A local average in the Ising ferromagnet in a field on a three-dimensional net with coordination 5 and 6

The infinite net has sites A, B, C and D in each cell (x,y,z). The bonds are A–A(0,0,1), A–B, A–B(1,0,0), A–C, A–D(0,−1,0), B–B(0,0,1), B–D, C–C(0,0,1), C–D, C–D(1,0,0), D–D(0,0,1) and their translates, where a bare letter means cell 0. Each site has a spin + or −, and δᵢⱼ is 1 for equal spins and 0 otherwise, while uᵢ is 1 for + and 0 for −. The Boltzmann weight has a factor (4/3)^δᵢⱼ for each bond and 2^uᵢ for each site. Up to a shift of the energy's zero, that is H = −ΣJσᵢσⱼ − hΣσᵢ with βJ = 0.144 and βh = 0.347. Bound ⟨uᵢ⟩ on site D, averaged over the lattice's symmetries, in any periodic Gibbs state.

Bounds are rounded outwards (lower ones down, upper ones up), and the gaps between them come from the printed numbers.

Averaging over lattice symmetries keeps a state Gibbs. In a Gibbs state any finite set of free sites has Boltzmann probabilities given its boundary (the Dobrushin–Lanford–Ruelle equations), but the boundary's distribution is unknown. So any quantity's average lies between its least and greatest conditional mean, and terms that average to zero by symmetry may be added to it first. The tables give these conditional means, with one boundary state for each distinct row of means, and in each ⟨X⟩ is the wanted average.

Let site 0 = A be free, with the boundary 1 = A(0,0,1), 2 = A(0,0,−1), 3 = B, 4 = B(1,0,0), 5 = C, 6 = D(0,−1,0). Take X = u₀ and Y = (u₁ + u₂ + u₆)/3. By symmetry ⟨X⟩ = ⟨Y⟩.
boundary | odds +:− | X | Y | X + (2/3)(X − Y) | X + (1/5)(X − Y)
++++++ | 8192:729 | 0.9183 | 1 | 0.864 | 0.902
+++++− | 512:81 | 512/593 | 2/3 | 0.995 | 1606/1779
++++−+ | 512:81 | 512/593 | 1 | 0.772 | 0.836
++++−− | 32:9 | 32/41 | 2/3 | 0.856 | 0.803
+++−−+ | 32:9 | 32/41 | 1 | 0.634 | 0.737
+++−−− | 2:1 | 2/3 | 2/3 | 0.667 | 0.667
++−−−+ | 2:1 | 2/3 | 1 | 0.444 | 0.600
++−−−− | 9:8 | 9/17 | 2/3 | 0.438 | 0.502
+−+++− | 32:9 | 32/41 | 1/3 | 1.079 | 0.870
+−++−− | 2:1 | 2/3 | 1/3 | 0.889 | 0.733
+−+−−− | 9:8 | 9/17 | 1/3 | 0.660 | 0.569
+−−−−− | 81:128 | 81/209 | 1/3 | 797/1881 | 0.398
−−+++− | 2:1 | 2/3 | 0 | 1.111 | 0.800
−−++−− | 9:8 | 9/17 | 0 | 0.882 | 0.635
−−+−−− | 81:128 | 81/209 | 0 | 0.646 | 0.465
−−−−−− | 729:2048 | 0.2625 | 0 | 0.438 | 0.315
X + (2/3)(X − Y) is least at +−−−−−, so ⟨X⟩ ≥ 797/1881. X + (1/5)(X − Y) is greatest at +++++−, so ⟨X⟩ ≤ 1606/1779.

Using every such identity gives a linear program for the boundary states' probabilities. Each row below adds one set of free sites, which replaces any that it contains. Gaps are relative to |⟨uᵢ⟩ − 1/2|, the distance from random states, which is 0.348 at the last row's midpoint.
region added | unknowns | ⟨uᵢ⟩ ≥ | ⟨uᵢ⟩ ≤ | gap | time
each single site | 54 | 0.770 | 0.872 | 29% | 0.02 s
B, B(0,0,1) | 124 | 0.806 | 0.867 | 18% | 0.02 s
A, C | 288 | 0.820 | 0.864 | 13% | 0.03 s
A, B | 608 | 0.829 | 0.863 | 9.8% | 0.2 s
A, B, C | 1,240 | 0.834 | 0.862 | 8.0% | 0.9 s

In row 3, the range is [0.307, 0.913] from one region and its own symmetries alone, [0.776, 0.868] with identities between single sites and [0.817, 0.865] with those between pairs. The largest shifts, in total variation, that each neighbour alone can cause in a site's distribution sum to as much as 6×504/3553 ≈ 0.851, so Dobrushin's criterion proves the Gibbs state unique. With the weight (4/3)^(δᵢⱼ) changed to w^(δᵢⱼ), row 3 gives [0.713, 0.718] at w = 11/10, [0.761, 0.781] at w = 6/5, [0.909, 0.967] at w = 5/3 and [0.015, 0.998] at w = 5/2.